Umbrella motion of gallane

Let x measure the pyramidal distortion at Ga in gallane (SMILES [GaH3]), as mass-weighted distance from planarity along a relaxed path, in units of 0.63 √u Å. In cm⁻¹, on the whole line,

H = −42.5 d²/dx² + V, V = 3106x² − 21x⁴ + 2x⁶.

V was fitted to CCSD(T)/def2-TZVPP energies for |x| ≤ 1.3 (rms error under 0.5 cm⁻¹); the rounded numbers define H. Bound the lowest even and odd levels, E₀ and E₁, and their difference δ. All claims are about this model, not about experiment.

Bounds, including derived ones and any figure marked "at most", are rounded outwards (lower ones down, upper ones up). Widths, ratios and the percentage come from the printed numbers.

V has a single minimum, at x = 0, with harmonic quantum 726.6. A tangent to V as a function of x² is an oscillator that lies under it:

V ≈ −0.11 + 3050.9x² + (0.004 + 2x²)(x² − 5.251)².

Dropping the last term gives E₀ ≥ 359.97, from −0.110 + √(42.5·3050.9). That falls short of the best upper bound below by 0.87% of the zero-point energy, 363.1. The tangent at x² = 5.26 gives E₁ ≥ 1079.18, from −1.107 + 3√(42.5·3051.09).

Bazley and Fox keep part of what was dropped: R² ≥ RPR for any projector P. For that take

V = −1215 + 3214x² + (15 + 2x²)(x² − 9)².

Its oscillator has states |n⟩ at −1215 + 369.588(2n + 1), and R = x² − 9 has ⟨n|R|n⟩ = 0.05750(2n + 1) − 9 and ⟨n + 2|R|n⟩ = 0.05750√((n + 1)(n + 2)). The rest of V is 15R² + 2(xR)². With P on the first N states of a given parity (in the last square, on x times those), only finitely many levels move. For N = 1, R|0⟩ = −8.943|0⟩ + 0.08131|2⟩ and xR|1⟩ = −2.117|0⟩ − 2.935|2⟩ + 0.06754|4⟩, so the even block is

[363.1, 1.5, −0.3; 1.5, 650.3, −0.4; −0.3, −0.4, 2111.3],

with lowest eigenvalue at least 363.0; the first unmoved even level is 3590. The smaller of the two bounds E₀, and is already above the tangent bound. Upper ends in the table are Ritz values in the same N + 2 states.

N | E₀ | E₁ | δ | width/final δ | time
1 | [363.065, 363.116] | [1088.80, 1088.94] | [725.68, 725.88] | 0.00028 | 8 ms
2 | [363.11514377, 363.11514404] | [1088.93717051, 1088.93717091] | [725.82202, 725.82203] | 1.4×10⁻⁸ | 9 ms
3 | [363.115143996, 363.115144038] | [1088.93717061, 1088.93717091] | [725.82202, 725.82203] | 1.4×10⁻⁸ | 10 ms
4 | [363.115144037, 363.115144038] | [1088.93717090, 1088.93717091] | [725.82202, 725.82203] | 1.4×10⁻⁸ | 10 ms

The two brackets separate at N = 1. At N = 2 the lower bound on E₀ is off by at most 2.7×10⁻⁷ and the upper one by at most 3.0×10⁻⁹. The last row also gives E₂ in [1813.9656, 1813.9657] and E₃ in [2538.2468, 2538.2469]. So the fundamental of gallane is 0.9989 times the harmonic one, and the next spacing, in [725.02842, 725.02853], is provably smaller than δ.

With the same V and other masses, and R chosen afresh for each:

change | kinetic coefficient | N | E₀ | δ | lower end/725.82202
D for H throughout | 22.1 | 4 | [261.887, 261.888] | [523.55, 523.56] | 0.721
T for H throughout | 15.4 | 4 | [218.629, 218.630] | [437.10, 437.11] | 0.602

Gaps and ratios use the printed bounds unless stated. Intermediate decimals and uncertified values are each rounded from full precision. The final bounds are the row N = 4, and the worked block is the row N = 1.